Interstitial ordering on the stacked triangular lattice, with V₁, V₂, V₃, W₁ and W₂

The infinite stacked triangular lattice consists of the integer points (x, y, z), with metric R² = x² + xy + y² + 2z². Each site has an occupation n = 0 or 1, and H = Σ V nᵢnⱼ + Σ W nᵢnⱼnₖ, counting each pair once, with couplings labelled by symmetry class. The particles model guest atoms in the galleries of a layered host, ignoring any lower symmetry of the host. W₁ acts on every image of the equilateral triangle (0,0,0), (1,0,0), (0,1,0) (2 per site). W₂ acts on every image of the triangle (0,0,0), (1,0,0), (1,1,0) (6 per site).

class | R² | example | pairs per site
1 | 1 | (0,0,0) to (1,0,0) | 3
2 | 2 | (0,0,0) to (0,0,1) | 1
3 | 3 | (0,0,0) to (1,0,1), Δz = ±1 | 6

Bound the least energy per site E₀ at each filling θ from 0 to 1, for (V₁, V₂, V₃, W₁, W₂) = (12, −5, 2, 1, 1), (20, 2, 10, −11, −2), (10, 5, 6, −2, −1), (8, 2, 7, 4, −2) and (5, 3, 1, −1, −1).

With spatial averages θ = ⟨n⟩, P = ⟨nᵢnⱼ⟩ and T = ⟨nᵢnⱼnₖ⟩, the energy per site is E = 3V₁P₁ + V₂P₂ + 6V₃P₃ + 2W₁T₁ + 6W₂T₂. An inequality that holds in every state of a small cluster can be averaged over all the cluster's symmetry images. That makes it a linear constraint on these moments in any configuration, periodic or not. Below, a, b, c, … are the values on a cluster's sites, in order, and brackets give the classes of their pairs. Coexisting domains of two structures attain the chord between their points (θ, E). Kanamori's method proves a chord to be E₀ by writing E minus the chord as a sum of nonnegative terms.

For (12, −5, 2, 1, 1), E = 36P₁ − 5P₂ + 12P₃ + 2T₁ + 6T₂. A search of periodic cells suggests these structures, with moments (θ, P₁, P₂, P₃, T₁, T₂):
I: the empty lattice; (0, 0, 0, 0, 0, 0); E = 0
II: particles only where x − y ≡ 0 mod 3 (3-site cell); (1/3, 0, 1/3, 0, 0, 0); E = −5/3
III: particles only where y ≡ 0 mod 2 (2-site cell); (1/2, 1/6, 1/2, 1/6, 0, 0); E = 11/2
IV: vacancies only where x − y ≡ 0 mod 3 (3-site cell); (2/3, 1/3, 2/3, 1/3, 0, 1/3); E = 44/3
V: vacancies only at (0,0,0), with periods (0,0,1), (2,0,0), (0,2,0) (4-site cell); (3/4, 1/2, 3/4, 1/2, 1/4, 1/4); E = 89/4
VI: the full lattice; (1, 1, 1, 1, 1, 1); E = 51

On the pair a (0,0,0), b (0,0,1) [in class 2], L₁ = ⟨b(1−a)⟩ = θ − P₂ ≥ 0.
Chord I–II is exact, as E + 5θ = 5L₁ + 36P₁ + 12P₃ + 2T₁ + 6T₂ ≥ 0.
On the triangle a (0,0,0), b (0,1,0), c (1,0,1) [ab in class 1; ac, bc in 3], the integer N = a+b+c has ⟨N⟩ = 3θ and ⟨N²⟩ = 3θ + 2P₁ + 4P₃, so (N−1)(N−2) ≥ 0 gives L₂ = 1 − 3θ + P₁ + 2P₃ ≥ 0.
On (0,0,0), (1,0,0), (0,1,0) [all pairs in class 1; abc in T₁], L₃ = ⟨(1−a)(1−b)(1−c)⟩ = 1 − 3θ + 3P₁ − T₁ ≥ 0.
Chord II–III is exact, as E − (43θ − 16) = 5L₁ + 6L₂ + 10L₃ + 12T₁ + 6T₂ ≥ 0.
On the rhombus a (0,0,0), b (1,0,0), c (0,1,0), d (1,1,0) [ab, ac, bc, bd, cd in class 1; abc, bcd in T₁; abd, acd in T₂], ⟨2abcd + b(1−a)(1−c)(1−d) + c(1−a)(1−b)(1−d)⟩ = 2θ − 6P₁ + 4T₁ + 2T₂, so L₄ = θ − 3P₁ + 2T₁ + T₂ ≥ 0.
Chord III–IV is exact, as E − (55θ − 22) = 5L₁ + 6L₂ + 16L₃ + 6L₄ + 6T₁ ≥ 0.
On (0,0,0), (1,0,1) [in class 3], L₅ = ⟨(1−a)(1−b)⟩ = 1 − 2θ + P₃ ≥ 0.
On the sites of L₃, ⟨a(1−b)(1−c) + b(1−a)(1−c) + c(1−a)(1−b)⟩ = 3θ − 6P₁ + 3T₁, so L₆ = θ − 2P₁ + T₁ ≥ 0.
Chord IV–V is exact, as E − (91θ − 46) = 5L₁ + 34L₃ + 6L₄ + 12L₅ + 24L₆ ≥ 0.
On (0,0,0), (1,0,0), (1,1,0) [ab, bc in class 1; abc in T₂], L₇ = ⟨b(1−a)(1−c)⟩ = θ − 2P₁ + T₂ ≥ 0.
Chord V–VI is exact, as E − (115θ − 64) = 5L₁ + 52L₃ + 12L₅ + 54L₆ + 6L₇ ≥ 0.

So at chemical potential μ the ground state has θ = 1/3 for −5 < μ < 43, θ = 1/2 for 43 < μ < 55, θ = 2/3 for 55 < μ < 91 and θ = 3/4 for 91 < μ < 115. A linear program at fixed θ also bounds E₀, starting from the range that the one-site moment leaves each term alone (Fréchet's inequalities). The table gives its bound at the θ of II, III, IV and V as larger clusters are admitted, and the worst gap there, relative to the 184/27 by which IV beats a random arrangement with the same θ, which has E = 580/27.

θ | 1/3 | 1/2 | 2/3 | 3/4 | gap
each term alone (Fréchet) | −5/3 | −5/2 | 38/3 | 89/4 | 117%
plus L on ≤ 3 sites | −5/3 | 11/2 | 38/3 | 89/4 | 29%
plus L on ≤ 4 sites | −5/3 | 11/2 | 44/3 | 89/4 | 0

For (20, 2, 10, −11, −2), E = 60P₁ + 2P₂ + 60P₃ − 22T₁ − 12T₂. The candidates are:
I: θ = 0, E = 0
VII: particles only where 2x − 2y + 3z ≡ 0 mod 6 (6-site cell); (1/6, 0, 0, 0, 0, 0); E = 0
II: θ = 1/3, E = 2/3
VIII: particles only where z ≡ 0 mod 2 (2-site cell); (1/2, 1/2, 0, 0, 1/2, 1/2); E = 13
IX: vacancies only where 2x − 2y + 3z ≡ 0, 2 mod 6 (6-site cell); (2/3, 1/2, 1/3, 1/3, 1/2, 1/2); E = 101/3
VI: θ = 1, E = 88

On the sites of L₃, ⟨ab(1−c) + ac(1−b) + bc(1−a)⟩ = 3P₁ − 3T₁, so L₈ = P₁ − T₁ ≥ 0.
On the sites of L₇, ⟨ab(1−c) + bc(1−a)⟩ = 2P₁ − 2T₂, so L₉ = P₁ − T₂ ≥ 0.
Chord I–VII is exact, as E = 22L₈ + 12L₉ + 26P₁ + 2P₂ + 60P₃ ≥ 0.
On a (0,0,0), b (1,0,0), c (0,1,0), d (0,0,1), e (1,0,1), f (0,1,1) [ab, ac, bc, de, df, ef in 1; ad, be, cf in 2; ae, af, bd, bf, cd, ce in 3], N = a+b+c+d+e+f has ⟨N⟩ = 6θ and ⟨N²⟩ = 6θ + 12P₁ + 6P₂ + 12P₃, so (N−1)(N−2) ≥ 0 gives L₁₀ = 1 − 6θ + 6P₁ + 3P₂ + 6P₃ ≥ 0.
Chord VII–II is exact, as E − (4θ − 2/3) = 22L₈ + 12L₉ + (2/3)L₁₀ + 22P₁ + 56P₃ ≥ 0.
On the tetrahedron a (0,0,0), b (0,1,0), c (0,0,1), d (1,0,1) [ab, cd in 1; ac in 2; ad, bc, bd in 3], N = a+b+c+d has ⟨N⟩ = 4θ and ⟨N²⟩ = 4θ + 4P₁ + 2P₂ + 6P₃, so (N−1)(N−2) ≥ 0 gives L₁₁ = 1 − 4θ + 2P₁ + P₂ + 3P₃ ≥ 0.
Chord II–VIII is exact, as E − (74θ − 24) = 22L₂ + 22L₈ + 12L₉ + 2L₁₁ + 10P₃ ≥ 0.
On the sites of L₁, L₁₂ = ⟨(1−a)(1−b)⟩ = 1 − 2θ + P₂ ≥ 0.
On a (0,0,0), b (1,0,0), c (0,1,0), d (0,0,1), e (1,0,1), add these lines, whose means follow the arrows:
  −(a + b) − 2(c + d + e) → −8θ
  ac + bc + de → 3P₁
  ae + bd + cd + ce → 4P₃
  −abc → −T₁
Over 2⁵ states the least sum is −3, so L₁₃ = 3 − 8θ + 3P₁ + 4P₃ − T₁ ≥ 0.
Chord VIII–IX is exact, as E − (124θ − 49) = 8L₅ + 9L₈ + 12L₉ + 2L₁₂ + 13L₁₃ ≥ 0.
Chord IX–VI is exact, as E − (163θ − 75) = 13L₃ + 60L₅ + 9L₈ + 12L₉ + 2L₁₂ ≥ 0.
So θ = 1/6 for 0 < μ < 4, θ = 1/3 for 4 < μ < 74, θ = 1/2 for 74 < μ < 124 and θ = 2/3 for 124 < μ < 163. At θ = 1/2 the linear program's bound, with Fréchet's inequalities always kept, drops from 13 to 25/2 without L₈ and 45/4 without L₉. No other single L matters there.

For (10, 5, 6, −2, −1), E = 30P₁ + 5P₂ + 36P₃ − 4T₁ − 6T₂. The candidates are:
I: θ = 0, E = 0
VII: θ = 1/6, E = 0
II: θ = 1/3, E = 5/3
VIII: θ = 1/2, E = 10
IV: θ = 2/3, E = 70/3
X: vacancies only where 2x − 2y + 3z ≡ 0 mod 6 (6-site cell); (5/6, 2/3, 2/3, 2/3, 1/2, 2/3); E = 124/3
VI: θ = 1, E = 61

Chord I–VII is exact, as E = 4L₈ + 6L₉ + 20P₁ + 5P₂ + 36P₃ ≥ 0.
Chord VII–II is exact, as E − (10θ − 5/3) = 4L₈ + 6L₉ + (5/3)L₁₀ + 10P₁ + 26P₃ ≥ 0.
Chord II–VIII is exact, as E − (50θ − 15) = 10L₂ + 4L₈ + 6L₉ + 5L₁₁ + P₃ ≥ 0.
On the sites of L₁₁, N = a+b+c+d has ⟨N⟩ = 4θ and ⟨N²⟩ = 4θ + 4P₁ + 2P₂ + 6P₃, so (N−2)(N−3) ≥ 0 gives L₁₄ = 3 − 8θ + 2P₁ + P₂ + 3P₃ ≥ 0.
Chord VIII–IV is exact, as E − (80θ − 30) = 2L₂ + L₅ + 6L₉ + 4L₁₃ + 5L₁₄ ≥ 0.
On the sites of L₁₀, N = a+b+c+d+e+f has ⟨N⟩ = 6θ and ⟨N²⟩ = 6θ + 12P₁ + 6P₂ + 12P₃, so (N−4)(N−5) ≥ 0 gives L₁₅ = 10 − 24θ + 6P₁ + 3P₂ + 6P₃ ≥ 0.
Chord IV–X is exact, as E − (108θ − 146/3) = 6L₃ + 26L₅ + 2L₆ + 6L₉ + (5/3)L₁₅ ≥ 0.
Chord X–VI is exact, as E − (118θ − 57) = 16L₃ + 36L₅ + 12L₆ + 6L₉ + 5L₁₂ ≥ 0.
So θ = 1/6 for 0 < μ < 10, θ = 1/3 for 10 < μ < 50, θ = 1/2 for 50 < μ < 80, θ = 2/3 for 80 < μ < 108 and θ = 5/6 for 108 < μ < 118. At θ = 1/2 the linear program's bound drops from 10 to 157/16 without L₂ and 69/8 without L₉. No other single L matters there.

For (8, 2, 7, 4, −2), E = 24P₁ + 2P₂ + 42P₃ + 8T₁ − 12T₂. The candidates are:
I: θ = 0, E = 0
VII: θ = 1/6, E = 0
II: θ = 1/3, E = 2/3
XI: particles only where 2x − 2y + 3z ≡ 0, 1, 4 mod 6 (6-site cell); (1/2, 1/6, 1/3, 1/6, 0, 1/6); E = 29/3
IV: θ = 2/3, E = 58/3
X: θ = 5/6, E = 124/3
VI: θ = 1, E = 64

Chord I–VII is exact, as E = 12L₉ + 12P₁ + 2P₂ + 42P₃ + 8T₁ ≥ 0.
Chord VII–II is exact, as E − (4θ − 2/3) = 12L₉ + (2/3)L₁₀ + 8P₁ + 38P₃ + 8T₁ ≥ 0.
On the sites of L₁₀, N = a+b+c+d+e+f has ⟨N⟩ = 6θ and ⟨N²⟩ = 6θ + 12P₁ + 6P₂ + 12P₃, so (N−2)(N−3) ≥ 0 gives L₁₆ = 1 − 4θ + 2P₁ + P₂ + 2P₃ ≥ 0.
On a (0,0,0), b (1,0,0), c (0,1,0), d (0,0,1), e (1,0,1), f (0,1,1), add:
  −(a + b + c + d + e + f) → −6θ
  ae + af + bd + bf + cd + ce → 6P₃
  abc + def → 2T₁
Over 2⁶ states the least sum is −2, so L₁₇ = 1 − 3θ + 3P₃ + T₁ ≥ 0.
Chord II–XI is exact, as E − (54θ − 52/3) = 6L₂ + (2/3)L₃ + 12L₉ + 2L₁₆ + (26/3)L₁₇ ≥ 0.
On the sites of L₁₀, N = a+b+c+d+e+f has ⟨N⟩ = 6θ and ⟨N²⟩ = 6θ + 12P₁ + 6P₂ + 12P₃, so (N−3)(N−4) ≥ 0 gives L₁₈ = 2 − 6θ + 2P₁ + P₂ + 2P₃ ≥ 0.
Chord XI–IV is exact, as E − (58θ − 58/3) = 6L₂ + (2/3)L₃ + 12L₉ + (26/3)L₁₇ + 2L₁₈ ≥ 0.
Chord IV–X is exact, as E − (132θ − 206/3) = 24L₃ + 38L₅ + 32L₆ + 12L₉ + (2/3)L₁₅ ≥ 0.
Chord X–VI is exact, as E − (136θ − 72) = 28L₃ + 42L₅ + 36L₆ + 12L₉ + 2L₁₂ ≥ 0.
So θ = 1/6 for 0 < μ < 4, θ = 1/3 for 4 < μ < 54, θ = 1/2 for 54 < μ < 58, θ = 2/3 for 58 < μ < 132 and θ = 5/6 for 132 < μ < 136. At θ = 2/3 the linear program's bound drops from 58/3 to 46/3 without L₉. No other single L matters there.

For (5, 3, 1, −1, −1), E = 15P₁ + 3P₂ + 6P₃ − 2T₁ − 6T₂. The candidates are:
I: θ = 0, E = 0
VII: θ = 1/6, E = 0
XII: particles only where x − y − z ≡ 0 mod 3 (3-site cell); (1/3, 0, 0, 1/6, 0, 0); E = 1
VIII: θ = 1/2, E = 7/2
IX: θ = 2/3, E = 13/2
X: θ = 5/6, E = 11
VI: θ = 1, E = 16

Chord I–VII is exact, as E = 2L₈ + 6L₉ + 7P₁ + 3P₂ + 6P₃ ≥ 0.
Chord VII–XII is exact, as E − (6θ − 1) = 2L₈ + 6L₉ + L₁₀ + P₁ ≥ 0.
On the sites of L₁₇, add:
  −3(a + b + c + d + e + f) → −18θ
  2(ab + ac + bc + de + df + ef) → 12P₁
  ad + be + cf → 3P₂
  ae + af + bd + bf + cd + ce → 6P₃
  −2(abc + def) → −4T₁
Over 2⁶ states the least sum is −5, so L₁₉ = 5 − 18θ + 12P₁ + 3P₂ + 6P₃ − 4T₁ ≥ 0.
Chord XII–VIII is exact, as E − (15θ − 4) = 6L₉ + (3/2)L₁₆ + (1/2)L₁₉ ≥ 0.
Chord VIII–IX is exact, as E − (18θ − 11/2) = 6L₉ + (3/2)L₁₈ + (1/2)L₁₉ ≥ 0.
Chord IX–X is exact, as E − (27θ − 23/2) = 2L₃ + 3L₅ + 6L₉ + (3/2)L₁₂ + (1/2)L₁₅ ≥ 0.
Chord X–VI is exact, as E − (30θ − 14) = 5L₃ + 6L₅ + 3L₆ + 6L₉ + 3L₁₂ ≥ 0.
So θ = 1/6 for 0 < μ < 6, θ = 1/3 for 6 < μ < 15, θ = 1/2 for 15 < μ < 18, θ = 2/3 for 18 < μ < 27 and θ = 5/6 for 27 < μ < 30. At θ = 2/3 the linear program's bound drops from 13/2 to 5 without L₉. No other single L matters there.

The searches whose results were kept took 2 s.